Handy–Bessis bounds for the potential −0.5/r + r³ + r⁴ (three dimensions, ℓ = 0)

A particle in three dimensions has H = p² + V(r), with V = −0.5/r + r³ + r⁴ and ħ = 2m = 1. Its angular momentum is ℓ = 0. Bound the lowest level of this sector, E₀.

Bounds, including derived ones, are rounded outwards (lower ones down, upper ones up). Widths and widening factors come from the printed numbers.

The reduced radial function u obeys −u″ + Uu = Eu, with U = V, and vanishes at the origin like r. The lowest state has no node, so μₜ = ∫rᵗ Gu dr, with G = r, are the moments of a positive measure. For a test function Gh, (H − E)Gh = GR with
  R = −h″ − 2r⁻¹h′ + (r⁴ + r³ − 0.5r⁻¹ − E)h.
At E = E₀, ∫GRu dr = 0. Taking h = rᵗ gives
  μₜ₊₄ + μₜ₊₃ − Eμₜ − 0.5μₜ₋₁ − t(t + 1)μₜ₋₂ = 0
With μ₀ = 1, in terms of E, μ₁, μ₋₁, μ₂ and μ₃,
  μ₄ = E + 0.5μ₋₁ − μ₃
  μ₅ = 0.5 − E + Eμ₁ + 1.5μ₋₁ + μ₃
  μ₆ = 5.5 + E + 0.5μ₁ − Eμ₁ − 1.5μ₋₁ + Eμ₂ − μ₃
  μ₇ = −5.5 − E + 11.5μ₁ + Eμ₁ + 1.5μ₋₁ + 0.5μ₂ − Eμ₂ + μ₃ + Eμ₃

Their Hankel matrix must be positive, also when weighted by r⁻¹. For instance,
  μ₂μ₄ − μ₃² = Eμ₂ − μ₂μ₃ + 0.5μ₂μ₋₁ − μ₃² ≥ 0
  μ₃μ₅ − μ₄² = −E² + 0.5μ₃ + Eμ₃ − Eμ₋₁ + Eμ₁μ₃ + 2.5μ₃μ₋₁ − 0.25μ₋₁² ≥ 0
Where that fails, some h has R > 0, which the integral above forbids at E₀. At E = 2.5,
  h = r² − 4r + 4.2
  h′ = 2r − 4
  h″ = 2
  R = r⁶ − 3r⁵ + 0.2r⁴ + 4.2r³ − 2.5r² + 9.5r − 14.5 + 5.9r⁻¹
R is positive for r > 0, with minimum 0.38 at r ≈ 0.775. As h > 0 too, the local energy E + R/h exceeds E, and E₀ > 2.5 (Barta).
At E = 4.3,
  h = r⁴ − 5.4r³ + 9r² − 2.54r − 3.6
  h′ = 4r³ − 16.2r² + 18r − 2.54
  h″ = 12r² − 32.4r + 18
  R = r⁸ − 4.4r⁷ + 3.6r⁶ + 6.46r⁵ − 10.44r⁴ + 19.12r³ − 56r² + 71.222r − 37.25 + 6.88r⁻¹
R is positive for r > 0, with minimum 0.058 at r ≈ 1.21. Here h changes sign at r ≈ 1.81. Kept only where h < 0, so that hR < 0, the test function is a trial state of energy below E, so E₀ < 4.3.
The table has the best bounds found as more moments are used, each with an exactly checked h. Diagonalization guides the search for E. The interval's width is relative to the first excitation energy in this sector, E₁ − E₀ ≈ 9.14.

moments up to | matrix size | E₀ | width | seconds
r⁴ | 3 | none | — | 0.01
r⁶ | 4 | ≥ 2.9 | — | 0.02
r⁸ | 5 | [3.1, 4.19] | 0.12 | 0.03
r¹⁰ | 6 | [3.858, 4.18] | 0.035 | 0.04
r¹² | 7 | [3.858, 3.916] | 0.0063 | 0.04
r¹⁴ | 8 | [3.9038, 3.915] | 0.0012 | 0.05
r¹⁶ | 9 | [3.9042, 3.90622] | 2.2×10⁻⁴ | 0.06
r²⁰ | 11 | [3.905752, 3.905814] | 6.8×10⁻⁶ | 0.1
r²⁴ | 13 | [3.9057937, 3.9057955] | 2.0×10⁻⁷ | 0.1

With moments up to r¹⁰: leaving out the matrix weighted by r⁻¹ widens the interval to [2.5, 4.6], by a factor of 6.5. Any positive factor may multiply both the measure and the test function, which changes the recursion. With moments up to r¹⁰, and factors scaled to the diagonalized state's size:

factor | E₀ | width
exp(−0.8r) | [3.76, 4.02] | 0.028
exp(−2r) | [3.79, 4.01] | 0.024
exp(−5r) | [3.57, 3.99] | 0.046
exp(−0.4r²) | [3.84, 3.926] | 0.0094
exp(−r²) | [3.9038, 3.923] | 0.0021
exp(−3r²) | [−102.1, 4.8] | 12

With the factor exp(−r²),
  R = −h″ + (4r − 2r⁻¹)h′ + (r⁴ + r³ − 4r² + 6 − 0.5r⁻¹ − E)h
  μₜ₊₄ + μₜ₊₃ − 4μₜ₊₂ + [2(2t + 3) − E]μₜ − 0.5μₜ₋₁ − t(t + 1)μₜ₋₂ = 0
At E = 3.76,
  h = r⁴ − 6r³ + 10r² − 6r + 15
  h′ = 4r³ − 18r² + 20r − 6
  h″ = 12r² − 36r + 20
  R = r⁸ − 5r⁷ + 28r⁵ − 12.76r⁴ − 46.94r³ + 25.4r² + 29.56r − 23.4 + 4.5r⁻¹
R is positive for r > 0, with minimum 0.25 at r ≈ 1.07. Also h > 0, so E₀ > 3.76.
At E = 3.95,
  h = r⁴ + 4r³ − 10.9r² + 7.3r − 29.7
  h′ = 4r³ + 12r² − 21.8r + 7.3
  h″ = 12r² + 24r − 21.8
  R = r⁸ + 5r⁷ − 10.9r⁶ − 19.6r⁵ + 39.25r⁴ − 3.2r³ − 12.745r² + 1.615r + 0.865 + 0.25r⁻¹
R is positive for r > 0, with minimum 0.18 at r ≈ 0.594. Here h changes sign at r ≈ 2.21, so E₀ < 3.95.

moments up to | E₀ with this factor | width | seconds
r⁴ | none | — | 0.01
r⁶ | [3.3, 4.7] | 0.15 | 0.02
r⁸ | [3.80, 3.935] | 0.015 | 0.05
r¹⁰ | [3.9038, 3.923] | 0.0021 | 0.06
r¹² | [3.9038, 3.90622] | 2.6×10⁻⁴ | 0.07
r¹⁴ | [3.90568, 3.90593] | 2.7×10⁻⁵ | 0.08
r¹⁶ | [3.905784, 3.905815] | 3.4×10⁻⁶ | 0.09
r²⁰ | [3.90579475, 3.90579519] | 4.8×10⁻⁸ | 0.1

E₀ is concave in the coefficient of r³ in V, with slope ⟨r³⟩. The same method gives E₀ ≥ 3.6780071 at 0.7 and E₀ ≥ 4.119636 at 1.3. The chords to E₀ ≤ 3.90579519 at 1 put ⟨r³⟩ in [0.712, 0.760], and diagonalization gives 0.735.

Let E* be the lowest level for ℓ = 1. With test functions r² exp(−r²) h,
  R = −h″ + (4r − 4r⁻¹)h′ + (r⁴ + r³ − 4r² + 10 − 0.5r⁻¹ − E)h
  μₜ₊₄ + μₜ₊₃ − 4μₜ₊₂ + [2(2t + 5) − E]μₜ − 0.5μₜ₋₁ − t(t + 3)μₜ₋₂ = 0
  μ₄ = −10 + E + 0.5μ₋₁ + 4μ₂ − μ₃
  μ₅ = 10.5 − E − 14μ₁ + Eμ₁ + 3.5μ₋₁ − 4μ₂ + 5μ₃
  μ₆ = −40.5 + 5E + 14.5μ₁ − Eμ₁ − 1.5μ₋₁ + 2μ₂ + Eμ₂ − 9μ₃
At E = 7.96,
  h = r⁴ − 5.5r³ + 8r² − 4.5r + 10.3
  h′ = 4r³ − 16.5r² + 16r − 4.5
  h″ = 12r² − 33r + 16
  R = r⁸ − 4.5r⁷ − 1.5r⁶ + 25.5r⁵ − 8.16r⁴ − 49.42r³ + 13.87r² + 67.82r − 56.738 + 12.85r⁻¹
R is positive for r > 0, with minimum 0.14 at r ≈ 1.23. Also h > 0, so E* > 7.96.
At E = 8.6,
  h = r² − 1.7r − 1.6
  h′ = 2r − 1.7
  h″ = 2
  R = r⁶ − 0.7r⁵ − 7.3r⁴ + 5.2r³ + 15.8r² − 9.68r − 11.39 + 7.6r⁻¹
R is positive for r > 0, with minimum 0.18 at r ≈ 0.821. Here h changes sign at r ≈ 2.37, so E* < 8.6.
Moments up to r²⁰ put E* in [8.08611245, 8.08611300], and E* − E₀ in [4.18031726, 4.18031825].